The saturation field of the Hubbard model with exchange on a chain with 10-rings and six sites per cell

Spin-½ electrons move on an infinite one-dimensional lattice with sites A, B, C, D, E and F in each cell. Each cell's bonds, with the far end's cell offset in brackets, are of three types:
  α: A–E, B–E, A–C(1), C–B(1)
  β: C–D, E–F
  γ: D–F
Coordination numbers are 2 for A, B, D and F, and 3 for C and E.

  H = Σ_bonds [−t T_ij + J S_i·S_j] + Σ_sites (U/2) q_i²,

with T_ij = Σ_σ (c†_iσ c_jσ + h.c.), q_i = n_i − 1 and S_i the spin at i. Here t = 1, J = 2 and U = 4. There is n = 1 electron per site. A field adds −ω times the total Sᶻ. What is the least ω = ω_c at which the state with all spins up is a ground state?

Bounds are rounded outwards (lower ones down, upper ones up), and Lanczos's values of Δ up. Percentages come from the printed bounds.

A lower bound on ω_c. The polarized state cannot hop, and is an eigenstate of H with energy 7/12 per site. If one flipped spin changes H by Δ, a dilute gas of them wins for ω < −Δ. Apply S⁻_A + S⁻_B + 2 S⁻_C − S⁻_D − 2 S⁻_E + S⁻_F, summed over the cells R with phase exp(ikR) at k = π. Lanczos's recursion from this state has the diagonal elements −29/6, 3955/2154, ≈1.7162, ≈1.2151, ≈1.2132 and squared couplings 359/36, ≈6.2646, ≈5.1927, ≈7.0451. Numbers marked ≈ are rounded from exact fractions, which the later steps use. Two vectors give Δ ≤ −6.0912, and further ones −6.2081, −6.2201 and −6.2221.
A larger basis has every configuration, up to translation, that H reaches in a few steps from a flip within one site. With 140 of them, the lowest Δ is about −6.043 at k = 0, −5.976 at π/6, −5.781 at π/3, −5.759 at π/2, −6.000 at 2π/3, −6.165 at 5π/6 and −6.223 at π. At k = π the proved bounds are:
steps | configurations | ω_c is at least
1 | 20 | 6.1081
2 | 40 | 6.2107
3 | 66 | 6.2211
4 | 102 | 6.2223
6 | 176 | 6.2225
Going on to 392 configurations adds nothing at this precision.
The flip can also fall apart. A hole at k = π changes H by at most −1.6322, and a distant down electron at k = 0 by at most −1.6322, so ω_c ≥ 3.2644, which is no better.

An upper bound. Spread the terms of one cell of H − ωSᶻ over equivalent places in a cluster operator h, or in several (I, II, …). The whole is then a positive sum of symmetric copies of these, so if all spins up is lowest in each, it is an exact ground state. The table has the least ω for which this was proved, with each type of term's total shared equally and with the shares optimized. In equal sharing, each of several clusters counts once for every symmetric copy that it has per cell. The equivalent sites are A ~ B, C ~ E and D ~ F. Sites are named by position, so B1 is site B of cell 1.
row | sites | bonds | equal weights | optimized | excess over 6.2225 | seconds
(a) | D0 F0; C0 D0; A0 E0 | 1γ; 1β; 1α | 7.362 | 7.161 | 15% | 0.1
(b) | C0 D0 F0; A0 E0 F0 | 1β 1γ; 1α 1β | 8.310 | 6.853 | 10% | 0.3
(c) | C0 D0 F0; A0 E0 C1 | 1β 1γ; 2α | 8.038 | 6.688 | 7.5% | 0.2
(d) | A0 D0 E0 F0 | 1α 1β 1γ | 7.255 | 6.797 | 9.2% | 0.2
(e) | A0 C0 D0 E0 F0 | 1α 2β 1γ | 9.688 | 6.793 | 9.2% | 0.4
(f) | A0 B0 D0 E0 F0 | 2α 1β 1γ | 7.029 | 6.511 | 4.6% | 0.2
(g) | A0 C0 D0 E0 F0 B1 | 2α 2β 1γ | 6.793 | 6.793 | 9.2% | 0.5
(h) | A0 B0 C0 D0 E0 F0 | 2α 2β 1γ | 9.410 | 6.503 | 4.5% | 0.9
(i) | A0 B0 C0 D0 E0 F0 B1 | 3α 2β 1γ | 7.464 | 6.503 | 4.5% | 3
(j) | A0 B0 C0 D0 E0 F0 C1 | 3α 2β 1γ | 9.178 | 6.288 | 1.1% | 8

Row (a), with sites numbered from 1 as listed, has bonds γ 12 in I, β 12 in II and α 12 in III. At ω = 7.17, take
  h on I = −T_12 + 2 S_1·S_2 + 0.483(q_1² + q_2²)/2 − 6.491(Sᶻ_1 + Sᶻ_2)/2.
  h on II = −2 T_12 + 4 S_1·S_2 − 0.135 q_1² + 3.517 q_2² − 4.675 Sᶻ_1 − 7.849 Sᶻ_2.
  h on III = −4 T_12 + 8 S_1·S_2 + 4 q_1² + 4.135 q_2² − 14.34 Sᶻ_1 − 9.665 Sᶻ_2.
All spins up has −2.7455, −5.262 and −10.0025. With Sᶻ lower by ½, 1, 3/2, … the lowest levels exceed that by about 0.36, 0.005, 3.61, 6.49 on I; 0.53, 0.007, 7.83, 12.52 on II; 3.92, 0.02, 15.88, 24.01 on III. So ω_c ≤ 7.17. The table's 7.161 has a separate certificate, not shown, with less rounded coefficients.

Row (b) has bonds β 12, γ 23 in I and α 12, β 23 in II. At ω = 6.86, take
  h on I = −1.197 T_12 − T_23 + 4.516 S_1·S_2 + 2 S_2·S_3 − 0.551 q_1² + 3.36 q_2² + 0.64 q_3² − 3.798 Sᶻ_1 − 11.179 Sᶻ_2 − 2.571 Sᶻ_3.
  h on II = −4 T_12 − 0.803 T_23 + 8 S_1·S_2 − 0.516 S_2·S_3 + 4 q_1² + 4.551 q_2² − 13.72 Sᶻ_1 − 9.922 Sᶻ_2 + 0.03 Sᶻ_3.
All spins up has −7.145 and −9.935. The levels exceed that by about 0.002, 0.005, 1.15, 1.80, 12.48, 17.55 on I; 0.003, 0.007, 0.04, 0.06, 15.81, 23.61 on II. So ω_c ≤ 6.86. The table's 6.853 has a separate certificate.

Row (c) has bonds β 12, γ 23 in I and α 12 13 in II. At ω = 6.69, take
  h on I = −2 T_12 − T_23 + 4 S_1·S_2 + 2 S_2·S_3 + 1.148 q_1² + 4.679 q_2² − 0.679 q_3² − 4.149 Sᶻ_1 − 10.722 Sᶻ_2 − 2.658 Sᶻ_3.
  h on II = −4(T_12 + T_13)/2 + 8(S_1·S_2 + S_1·S_3)/2 + 4 q_1² + 2.852(q_2² + q_3²)/2 − 13.38 Sᶻ_1 − 9.231(Sᶻ_2 + Sᶻ_3)/2.
All spins up has −7.2645 and −9.3055. The levels exceed that by about 0.002, 0.002, 0.54, 2.03, 13.17, 17.53 on I; 1.60, 0.003, 2.95, 2.97, 16.17, 22.61 on II. So ω_c ≤ 6.69. The table's 6.688 has a separate certificate.

Row (f) has bonds α 14 24, β 45, γ 35. At ω = 6.52, take
  h = −4(T_14 + T_24)/2 − 2 T_45 − T_35 + 8(S_1·S_4 + S_2·S_4)/2 + 4 S_4·S_5 + 2 S_3·S_5 + 4(q_1² + q_2²)/2 + 4 q_4² − 0.634 q_3² + 4.634 q_5² − 13.04(Sᶻ_1 + Sᶻ_2)/2 − 13.04 Sᶻ_4 − 2.539 Sᶻ_3 − 10.501 Sᶻ_5.
All spins up has −16.06. The levels exceed that by about 0.005, 0.01, 0.21, 1.36, 5.87, 6.97, 14.01, 16.70, 31.40, 39.12. So ω_c ≤ 6.52. The table's 6.511 has a separate certificate.

Row (j) is best, and equal weights reach only 6.793. Result: 6.2225 ≤ ω_c ≤ 6.288. So no larger complex can lie more than 0.0655 per flip below the best of the trial states. The upper bound comes from row (j), by a separate certificate that is not shown.